LiH³⁺ at a bond length of 0.4 in a spheroidal cavity: finding a lower bound with a short, complete proof

An electron moves around two fixed nuclei on the z axis: A, of charge 3, at z = −0.2, and B, of charge 1, at z = 0.2. Its distances are a from A and b from B. A hard wall confines it to a + b ≤ 0.8. E is the ground-state energy. In atomic units, without the constant Coulomb energy between A and B,
  H = −∇²/2 + V, with V = −3/a − 1/b.
A large variational calculation gives a computed E, which guides the searches but is not used in the proofs. The task is to prove a lower bound without a basis set, and to find an upper bound.

Use the prolate spheroidal coordinates λ = 5(a + b)/2 and μ = 5(a − b)/2, and let p = λ² − μ², so that 1 ≤ λ ≤ 2, −1 ≤ μ ≤ 1 and V = 10μ/p − 20λ/p. The lowest state is unique and has no nodes, so it is a function of λ and μ. With Δ = ∇²,
  |∇λ|² = 25(λ² − 1)/p, |∇μ|² = 25(1 − μ²)/p, ∇λ·∇μ = 0, Δλ = 50λ/p, Δμ = −50μ/p.

The local energy of φ = exp(−S) is
  W = Hφ/φ = V + ΔS/2 − |∇S|²/2.
For any state ψ of this form, integration by parts gives ⟨ψ|H − W|ψ⟩ = ∫|∇ψ − ψ∇φ/φ|²/2 ≥ 0, so E ≥ inf W (Barta's inequality). Here S must be finite inside the region. It may have cusps, but no kink across a surface, which would add a delta function to W. To be checked by hand, the proof must be short, so allow at most 25 terms in the numerator of W minus a constant, as one fraction in λ and μ. Limits are for ε → 0⁺. Proved bounds are rounded outwards.

A beam search adds simple terms to S one at a time, within that limit, with constants sized from the variational calculation. At each step it keeps up to three forms of S, judged by their gap to the computed E and the length of the numerator, and in all it tries about 55. The steps below retrace the winning form, and show in hindsight that all but the last fall short of the final bound. Each new term is compared with others that are picked afterwards, from those that do clearly worse, or from the best few of those that are too long for the search.

Start with S = αλ + βμ + γ ln(2 − λ), for which
  W = −25β²(1 − μ²)/(2p) + 5(5α − 4)λ/p + 5(2 − 5β)μ/p − 25γλ/(p(2 − λ)) − 25γ(λ² − 1)/(2p(2 − λ)²) − 25(α − γ/(2 − λ))²(λ² − 1)/(2p).
A search over simple configurations finds a few that bound inf W from above.
  At λ = 2 − ε, μ = 0 (at the wall, in the midplane), ε²W tends to C₁ = −75γ²/8 − 75γ/8, which must not be negative.
  At λ = 1.4, μ = 0 (in the midplane), W is W₁ = −300α²/49 + 1000αγ/49 − 625β²/98 − 2500γ²/147 + 125α/7 − 6875γ/147 − 100/7.
  At λ = 1, μ = 0 (between A and B, in the midplane), W is W₂ = −25β²/2 + 25α − 25γ − 20.
So inf W ≤ 3W₁/4 + W₂/4 + C₁ = −225α²/49 + 750αγ/49 − 775β²/98 − 8675γ²/392 + 275α/14 − 19875γ/392 − 110/7, which is concave. Whatever the coefficients, that is at most 13.9.

Some candidates for a term δf, with all the coefficients optimized (computed):
  f | terms in the numerator | best δ | inf W
  ln(3 − μ) | 21 | −3.4 | 14.8
  1/(3 − μ) | 31 | 4.3 | 14.4
  ln(1 + λ) | 12 | −1.2 | 13.6
  μ² | 17 | 0.18 | 15.2
  ln(3 + λ − μ) | 25 | −3.2 | 14.4
The winning form has f = μ², for which Δf = 50(1 − 3μ²)/p, so that S = αλ + βμ + γ ln(2 − λ) + δμ² and
  W = 25δ(1 − μ²)/p + 5(5α − 4)λ/p + 5(2 − 5β)μ/p − 50δμ²/p − 25γλ/(p(2 − λ)) − 25γ(λ² − 1)/(2p(2 − λ)²) − 25(α − γ/(2 − λ))²(λ² − 1)/(2p) − 25(1 − μ²)(β + 2δμ)²/(2p).
A search over simple configurations finds a few that bound inf W from above.
  At λ = 2 − ε, μ = −0.5 (at the wall, 0.30 from A), ε²W tends to C₁ = −10γ² − 10γ, which must not be negative.
  At λ = 1.2, μ = −1 (on the axis, 0.040 from A), W is W₁ = −25α²/2 + 125αγ/4 − 625γ²/32 + 750α/11 + 625β/11 − 36875γ/352 − 1250δ/11 − 850/11.
  At λ = 1.2, μ = 0 (in the midplane), W is W₂ = −275α²/72 + 1375αγ/144 − 625β²/72 − 6875γ²/1152 + 125α/6 − 36875γ/1152 + 625δ/36 − 50/3.
  At λ = 1.4, μ = 0 (in the midplane), W is W₃ = −300α²/49 + 1000αγ/49 − 625β²/98 − 2500γ²/147 + 125α/7 − 6875γ/147 + 625δ/49 − 100/7.
So inf W ≤ 11W₁/100 + 81W₂/325 + 833W₃/1300 + 13C₁/10 = −25α²/4 + 1965αγ/104 − 25β²/4 − 68723γ²/2496 + 1255α/52 + 25β/4 − 155923γ/2496 − 567/26, which is concave. Whatever the coefficients, that is at most 15.8.

Some candidates for a term ηf, with all the coefficients optimized (computed):
  f | terms in the numerator | best η | inf W
  λ⁴ | 23 | 0.016 | 16.80
  1/(3 − μ) | 37 | 1.6 | 15.35
  λ² | 19 | 0.15 | 17.08
  λμ | 21 | no gain (meaning under about 1% of what is left to gain)
  ln(2 − μ) | 27 | −0.48 | 15.36
  λμ² | 23 | no gain
The winning form has f = λ², for which Δf = 50(3λ² − 1)/p, so that S = αλ + βμ + γ ln(2 − λ) + δμ² + ηλ² and
  W = 25η(λ² − 1)/p + 25δ(1 − μ²)/p + 5(5α − 4)λ/p + 5(2 − 5β)μ/p + 50ηλ²/p − 50δμ²/p − 25γλ/(p(2 − λ)) − 25γ(λ² − 1)/(2p(2 − λ)²) − 25(α + 2ηλ − γ/(2 − λ))²(λ² − 1)/(2p) − 25(1 − μ²)(β + 2δμ)²/(2p).
A search over simple configurations finds a few that bound inf W from above.
  At λ = 2 − ε, μ = −2/3 (at the wall, 0.27 from A), ε²W tends to C₁ = −675γ²/64 − 675γ/64, which must not be negative.
  At λ = 1.4, μ = 1/3 (0.21 from B), W is W₁ = −675α²/104 + 1125αγ/52 − 945αη/26 − 625β²/104 − 625βδ/78 − 1875γ²/104 + 1575γη/26 − 625δ²/234 − 1323η²/26 + 7875α/416 − 1875β/416 − 20625γ/416 + 1875δ/208 + 13725η/208 − 2775/208.
  At λ = 1, μ = 0 (between A and B, in the midplane), W is W₂ = −25β²/2 + 25α − 25γ + 25δ + 50η − 20.
  At λ = 1.6, μ = −1 (on the axis, 0.12 from A), W is W₃ = −25α²/2 + 125αγ/2 − 80αη − 625γ²/8 + 200γη − 128η² + 1000α/39 + 625β/39 − 44375γ/312 − 1250δ/39 + 4175η/39 − 350/13.
  At λ = 1.4, μ = −1 (on the axis, 0.080 from A), W is W₄ = −25α²/2 + 125αγ/3 − 70αη − 625γ²/18 + 350γη/3 − 98η² + 875α/24 + 625β/24 − 6875γ/72 − 625δ/12 + 1525η/12 − 475/12.
So inf W ≤ 29W₁/100 + 43W₂/100 + 11W₃/100 + 17W₄/100 + 13C₁/17 = −2239α²/416 + 12625αγ/624 − 3249αη/104 − 2961β²/416 − 725βδ/312 − 3537575γ²/127296 + 18533γη/312 − 725δ²/936 − 118291η²/2600 + 126089α/4992 + 625β/128 − 16566539γ/254592 + 63δ/64 + 4737η/64 − 276553/12480, which is concave. Whatever the coefficients, that is at most 17.15.

Some candidates for a term ζf, with all the coefficients optimized (computed):
  f | terms in the numerator | best ζ | inf W
  μ³ | 25 | 0.014 | 17.20
  1/λ² | 25 | −0.011 | 17.14
  μ²/(0.5 + μ²) | 59 | 0.0022 | 17.09
  ln(2 + μ) | 33 | 0.13 | 17.13
The winning form has f = μ³, for which Δf = 150(μ − 2μ³)/p, so that S = αλ + βμ + γ ln(2 − λ) + δμ² + ηλ² + ζμ³.
The optimum has α ≈ 0.00675, β ≈ 0.312, γ ≈ −1.00, δ ≈ 0.224, η ≈ 0.156 and ζ ≈ 0.0139. To leave room to round the coefficients, aim for E ≥ 17.16.

Round the coefficients to fractions one at a time, optimizing the rest again. Repeat with larger denominators, and keep the shortest proof found. With S = 0.008λ + 0.312μ − ln(2 − λ) + 0.225μ² + 0.156λ² + 0.014μ³,
  p(V − 17.16) = −20λ − 17.16λ² + 10μ + 17.16μ²
  pΔS/2 = 3.9(λ² − 1) + 0.2λ + 7.8λ² + 25λ/(2 − λ) + 12.5(λ² − 1)/(2 − λ)² + 5.625 − 6.75μ − 16.875μ² − 2.1μ³
  p|∇S|²/2 = 12.5(0.008 + 0.312λ + 1/(2 − λ))²(λ² − 1) + 12.5(1 − μ²)(0.312 + 0.45μ + 0.042μ²)²
The variables separate, as p(W − 17.16) = F + G with
  F = 3.9(λ² − 1) − 19.8λ − 9.36λ² + 25λ/(2 − λ) + 12.5(λ² − 1)/(2 − λ)² − 12.5(0.008 + 0.312λ + 1/(2 − λ))²(λ² − 1)
  G = 4.4082 − 0.26μ − 1.35705μ² + 0.9375μ³ + 2.8368μ⁴ + 0.4725μ⁵ + 0.02205μ⁶
Numerically, F is lowest near λ = 1.48, at −4.178, and G near μ = −0.65, at 4.200. As p > 0, it is enough to prove F ≥ −4.19 and G ≥ 4.19.
Clearing the denominators of F,
  N = 2500(2 − λ)(4.19 + F) = 1954 − 17415λ + 27624λ² − 9202λ³ − 5928λ⁴ + 3042λ⁵
Put λ = 2 − w, with 0 ≤ w ≤ 1. Then
  N = 6500 − 36321w + 73500w² − 65054w³ + 24492w⁴ − 3042w⁵
    Its terms come closest to cancelling near w = 0.52, so try simple squares, including some that are small there, and choose among them by linear programming:
    = 4500(1 − 3w + 2w²)² + (1 − w)(183 + 82w²)(8 − 15w)²/6 + 17(1 − 3w²)² + (1 − w)²(61 + 24w + 76w² + 54w³)/2 + 1/2 + w²/3 + w³/6 + 6w⁵
Clearing the denominators of G,
  M = 20000(G − 4.19) = 4364 − 5200μ − 27141μ² + 18750μ³ + 56736μ⁴ + 9450μ⁵ + 441μ⁶
Put μ = 2v − 1, with 0 ≤ v ≤ 1. Then
  M = 11400 − 154016v + 676560v² − 980112v³ + 257616v⁴ + 217728v⁵ + 28224v⁶
    Its terms come closest to cancelling near v = 0.71, so try simple squares, including some that are small there, and choose among them by linear programming:
    = (270 + 151v + 16v²)(5 − 37v + 42v²)² + 181(5 − 32v + 35v²)² + 125 + 29v + 306v² + 269v³ + 295v⁴ + 1092v⁵
In the final forms, every term is a product of squares and of factors that are nonnegative in the allowed ranges, so W ≥ 17.16 everywhere, and E ≥ 17.16.

For an upper bound, try ψ = P, with P equal to (2 − λ) times a polynomial. With the parameters optimized (computed), a constant polynomial gives 19.737. Add up to three more terms, one at a time, for as long as each closes at least 5% of the gap to the computed E and leaves the working short.
For the first of them, 10 candidates are tried. The best, and a few of those that do clearly worse, would give:
  λμ²: 19.112
  λ²: 18.567
  λμ: 19.126
  μ³: 19.328
  λ³: 18.605
Keep λ².
The other nine are tried for the next term, and are listed in the same way:
  μ: 17.707
  μ³: 18.143
  λ³: 18.561
  μ²: 18.259
Keep μ.
The other eight are tried for the next term, and are listed in the same way:
  λμ²: 17.548
  μ³: 17.703
  λ²μ²: 17.598
  μ⁴: 17.564
  μ²: 17.519
Keep μ².

Take S = 0 and P = (2 − λ)(27 − 6μ − 3λ² − 4μ²). By the variational principle E ≤ ⟨WP² + |∇P|²/2⟩/⟨P²⟩, where ⟨X⟩ is the mean of X over the allowed region. Here
  W = V + ΔS/2 − |∇S|²/2 = 10(μ − 2λ)/p
  P² = 2916 − 2916λ − 1296μ + 81λ² + 1296λμ − 720μ² + 648λ³ − 180λ²μ + 720λμ² + 192μ³ − 126λ⁴ − 144λ³μ − 84λ²μ² − 192λμ³ + 64μ⁴ − 36λ⁵ + 36λ⁴μ − 96λ³μ² + 48λ²μ³ − 64λμ⁴ + 9λ⁶ + 24λ⁴μ² + 16λ²μ⁴
  |∇P|²/2 = (−12.5(585 − 708μ − 292μ² + 432μ³ + 272μ⁴) − 100λ(99 + 30μ + 2μ² − 48μ³ − 32μ⁴) + 12.5λ²(1107 − 336μ − 224μ² − 48μ³ − 48μ⁴) + 600λ³(18 − 3μ − 2μ²) − 112.5λ⁴(47 − 12μ − 8μ²) − 2700λ⁵ + 1012.5λ⁶)/p
The volume element is proportional to λ² − μ², with μ from −1 to 1 and λ from 1 to 2. Every integrand is then a polynomial.
With the exact means, ⟨P²⟩ ≈ 91.7995 and ⟨WP² + |∇P|²/2⟩ = 57901/36, which proves E ≤ 17.521.

Together, 17.16 ≤ E ≤ 17.521, a window of 0.361.